Classical spins with off-diagonal terms on the diamond lattice, with J₁ and Γ₂

The infinite diamond lattice has sites (0,0,0), (1,1,1), repeated with periods (2,2,0), (2,0,2) and (0,2,2), with metric R² = x² + y² + z². Each site has a classical unit vector S in three dimensions, and each pair of class 1 has the energy J₁ S·S′ and each pair of class 2 has the energy −Γ₂ n_αn_β(S_αS′_β + S_βS′_α). For the separation (x, y, z) from S to S′, n is the shortest integer vector along it, and α, β are the axes on which n is not zero.

class | R² | example | pairs per site
1 | 3 | (0,0,0) to (1,1,1) | 2
2 | 8 | (0,0,0) to (2,2,0) | 6

Bound the ground-state energy per site, E₀, for (J₁, Γ₂) = (3, −1), (−1, −1), (6, 1) and (−5, −1).

Lower bounds given as decimals are rounded down. Gaps come from the printed bounds.

The Luttinger–Tisza method relaxes |S| = 1 on every site to ⟨|S|²⟩ = 1 on average. The energy is then a quadratic form in Fourier modes, so E₀ ≥ min λ(k), where λ is the lowest eigenvalue of Λ = ½ Σ M e^(ik·r), summed over the separations r from one sublattice to another, with M the matrix of a bond S·MS′. Here k·r = ux + vy + wz, and the sublattices are those of (0,0,0) and (1,1,1). The nonzero upper entries are
Λ(1x,1y) = Λ(2x,2y) = 2Γ₂ sin 2u sin 2v
Λ(1x,1z) = Λ(2x,2z) = 2Γ₂ sin 2u sin 2w
Λ(1x,2x) = Λ(1y,2y) = Λ(1z,2z) = 2J₁(cos u cos v cos w − i sin u sin v sin w)
Λ(1y,1z) = Λ(2y,2z) = 2Γ₂ sin 2v sin 2w

Symmetric points of the zone, with some exact eigenvalues, are:
k₁ = (0°, 0°, 0°): −2J₁ (×3), 2J₁ (×3)
k₂ = (90°, 0°, 0°): 0 (×6)
k₃ = (90°, 45°, 0°): 0 (×6)
k₄ = (45°, 45°, 45°): −J₁ − 2Γ₂ (×2), J₁ − 2Γ₂ (×2), 4Γ₂ − J₁, J₁ + 4Γ₂

For (3, −1), the largest singular value of M is 3 in class 1 and 1 in class 2, so term by term E₀ ≥ −2·3 − 6·1 = −12.
In floating point, λ = −6, 0, 0, −7 at the symmetric points. The least found is −7.0208, at k = (36.3°, 36.3°, 36.3°). A grid of N steps along each reciprocal period misses at most B(2π/N)²/8, where B sums bounds on Λ's second derivatives in those phases. With B = 75/8, the grids N = 8, 64, 8192 (refined only where needed, in interval arithmetic) have the least λ = −7.0134, −7.0208, −7.0208, and so prove E₀ ≥ −7.74, −7.033, −7.0209, in 1 s. The eigenvector there is linearly polarized.
Collinear spins with periods (2,0,2), (0,2,2), (2,2,−4), pointing along [1,1,−1] at (0,0,0), (5,1,1); [−1,−1,1] at (1,1,1), (4,0,0), have energies per site, coupling by coupling, of (−3, −4) and E = −7. So −7.0209 ≤ E₀ ≤ −7. Relative to the size of the upper bound, the gaps were 71% (terms) and 0.30% (Luttinger–Tisza).

For (−1, −1), the largest singular value of M is 1 in class 1 and 1 in class 2, so term by term E₀ ≥ −2·1 − 6·1 = −8.
Here λ = −2, 0, 0, −5 at the symmetric points. The least found is −5, at k₄. With B = 57/8, the grids N = 8, 64, 8192 each have the least λ = −5, and so prove E₀ ≥ −5.55, −5.0086, −5.0001, in 0.5 s.
Collinear spins with periods (2,0,2), (0,2,2), (2,2,−4), pointing along [1,1,−1] at (0,0,0), (1,1,1); [−1,−1,1] at (4,0,0), (5,1,1), have energies (−1, −4) and E = −5. So −5.0001 ≤ E₀ ≤ −5. The gaps were 60% (terms) and 0.0020% (Luttinger–Tisza, all from the grid and rounding).

For (6, 1), the largest singular value of M is 6 in class 1 and 1 in class 2, so term by term E₀ ≥ −2·6 − 6·1 = −18.
Here λ = −12, 0, 0, −8 at the symmetric points. The least found is −12, at k₁. With B = 51/4, the grids N = 8, 64, 8192 each have the least λ = −12, and so prove E₀ ≥ −12.99, −12.016, −12.0001, in 0.4 s.
Collinear spins with periods (2,2,0), (2,0,2), (0,2,2), pointing along [0,0,−1] at (0,0,0); [0,0,1] at (1,1,1), have energies (−12, 0) and E = −12. So −12.0001 ≤ E₀ ≤ −12. The gaps were 50% (terms) and 0.00083% (Luttinger–Tisza, all from the grid and rounding).

For (−5, −1), the largest singular value of M is 5 in class 1 and 1 in class 2, so term by term E₀ ≥ −2·5 − 6·1 = −16.
Here λ = −10, 0, 0, −9 at the symmetric points. The least found is −10.0208, at k = (11.8°, 11.8°, 11.8°). With B = 93/8, the grids N = 8, 64, 8192 have the least λ = −10.0206, −10.0206, −10.0208, and so prove E₀ ≥ −10.92, −10.035, −10.0209, in 3 s. The eigenvector there is linearly polarized.
Parallel spins along (0,0,−1) have energies (−10, 0) and E = −10. So −10.0209 ≤ E₀ ≤ −10. The gaps were 60% (terms) and 0.21% (Luttinger–Tisza).